21 + 4 unequal charges on the sphere S² with the Yukawa repulsion exp(−2r)/r

25 classical particles lie on the unit sphere in ℝ³: 21 of kind A with charge q = 1 and 4 of kind B with charge q = 2. A pair at chord distance r has the energy qq′ times exp(−2r)/r. Enclose the lowest total energy E₀.

Bounds are rounded outwards (lower ones down, upper ones up). Unless stated otherwise, gaps come from the printed bounds.

Write exp(−2r)/r as f(t), with t = x·y = 1 − r²/2. The zonal polynomials of S² are P₁ = t, P₂ = (3t² − 1)/2, P₃ = (5t³ − 3t)/2, P₄ = (35t⁴ − 30t² + 3)/8, … By the addition theorem, Σ_ij z_i z_j P_k(t_ij) ≥ 0 for any weights z.

First take z = q. Then any h = Σ c_k P_k ≤ f with c₁, c₂, … ≥ 0 gives E₀ ≥ [841c₀ − 37h(1)]/2, as Σq = 29 and Σq² = 37. That is the Delsarte–Yudin problem for M = 841/37 ≈ 22.73 equal particles. If their low multipoles vanished, a particle's partners would have Σ t^j = M⟨t^j⟩ − 1, with the uniform average ⟨t^j⟩, that is −1, 6.5766, −1, 3.5459, −1, 2.2471, … The best h of degree m touches f at the nodes t of their Gauss or Radau rule, with weights w, and proves 18.5 Σ w f. The table skips some m, and uses the unrounded t and w.
m | t (w) | f(t) | lower bound
1 | −0.046 (21.73) | 0.03832 | 15.4
2 | −1 (5.39), 0.269 (16.34) | 0.009158, 0.07367 | 23.1
3 | −0.602 (10.72), 0.495 (11.01) | 0.01558, 0.1333 | 30.23
4 | −1 (2.35), −0.337 (10.9), 0.594 (8.47) | 0.009158, 0.02323, 0.1827 | 33.72
5 | −0.794 (5.76), −0.083 (9.36), 0.659 (6.61) | 0.01194, 0.03577, 0.2325 | 35.89
7 | −0.902 (2.85), −0.499 (6.1), 0.111 (7.3), 0.695 (5.47) | 0.01037, 0.01810, 0.05211, 0.2689 | 36.861

A single h touches f at the same t for all pairs, whatever their charges. Instead give pairs of the kinds a and b their own h_ab = c_ab + Σ G_k[a, b] P_k ≤ f. If the matrices G_k are positive semidefinite, each multipole term T_k = ½ Σ_ij q_i q_j G_k[a_i, a_j] P_k(t_ij) is nonnegative, and E is a constant plus Σ_pairs qq′(f − h_ab) + Σ T_k. A certificate of degree 4, checked in interval arithmetic, is
h_AA = 0.11105 + 0.2242 P₁ + 0.196 P₂ + 0.1266 P₃ + 0.0529 P₄
h_AB = 0.10695 + 0.2038 P₁ + 0.1695 P₂ + 0.0989 P₃ + 0.0354 P₄
h_BB = 0.10174 + 0.1853 P₁ + 0.1466 P₂ + 0.0776 P₃ + 0.0237 P₄
The G_k pass an exact positivity test, with determinants 9.8×10⁻⁶, 3.4×10⁻⁶, 4.3×10⁻⁵, 5.7×10⁻⁷. The constant is qq′c_ab for each pair, less ½q² Σ_k G_k[a, a] for each particle:
E₀ ≥ 210 × 0.11105 + 168 × 0.10695 + 24 × 0.10174 − 10.5 × 0.5997 − 8 × 0.4332 = 33.96741.

Semidefinite programs give the best certificates. The middle columns are the dual optimum's nearest shell with at least 0.05 partners, as t (partners), and are uncertified.
degree | A around A | A around B | B around B | lower bound | seconds
1 | −0.027 (20) | −0.062 (21) | −0.097 (3) | 15.4 | 0.05
2 | 0.295 (15.33) | 0.246 (14.91) | 0.196 (2.77) | 23.2 | 0.07
4 | 0.629 (8.06) | 0.559 (7.2) | 0.484 (1.96) | 33.98 | 0.1
6 | 0.735 (5.02) | 0.638 (5.87) | 0.531 (1.17) | 37.262 | 0.2
8 | 0.75 (4.19) | 0.662 (6.54) | −0.062 (1.78) | 37.689 | 0.3
13 | 0.751 (4.15) | 0.665 (6.41) | −0.001 (1.41) | 37.716 | 0.5
22 | 0.751 (4.14) | 0.666 (6.39) | 0.003 (1.41) | 37.719 | 0.8

The best of 800 numerical descents (point group C1) has its nearest pairs in these ranges (up to four in a row).
pairs | t (partners) | energy of all such pairs
A around A | 0.79 to 0.55 (4.57), 0.45 to −0.98 (15.43) | 22.8774
A around B | 0.7 to 0.62 (4.5), 0.55 (0.25), 0.2 to −0.07 (5.75), −0.16 to −0.28 (2) | 12.5951
B around B | 0.57 (1.5), −0.01 to −0.04 (1), −0.78 (0.5) | 2.3882
So 37.719 ≤ E₀ ≤ 37.861. Relative to the upper bound, the gap is 2.6% with a single h of degree 7, and with matrices 59% at degree 1, 39% at 2, 10% at 4, 1.6% at 6, 0.45% at 8, 0.38% at 13 and 0.38% at 22.

From unrounded values, the last gap comes from f − h on AA pairs (35%), T₈ (11%), f − h on AB pairs (8%), T₄ (6%) and other terms, each no larger (40% in all). In the degree-22 certificate, the top eigenvectors of G₁, G₂, …, times the charges, weight a B 1.73, 1.61, 1.45, 1.23, 0.96, 0.6, 0.07, −0.91 times as much as an A, against the charge ratio 2.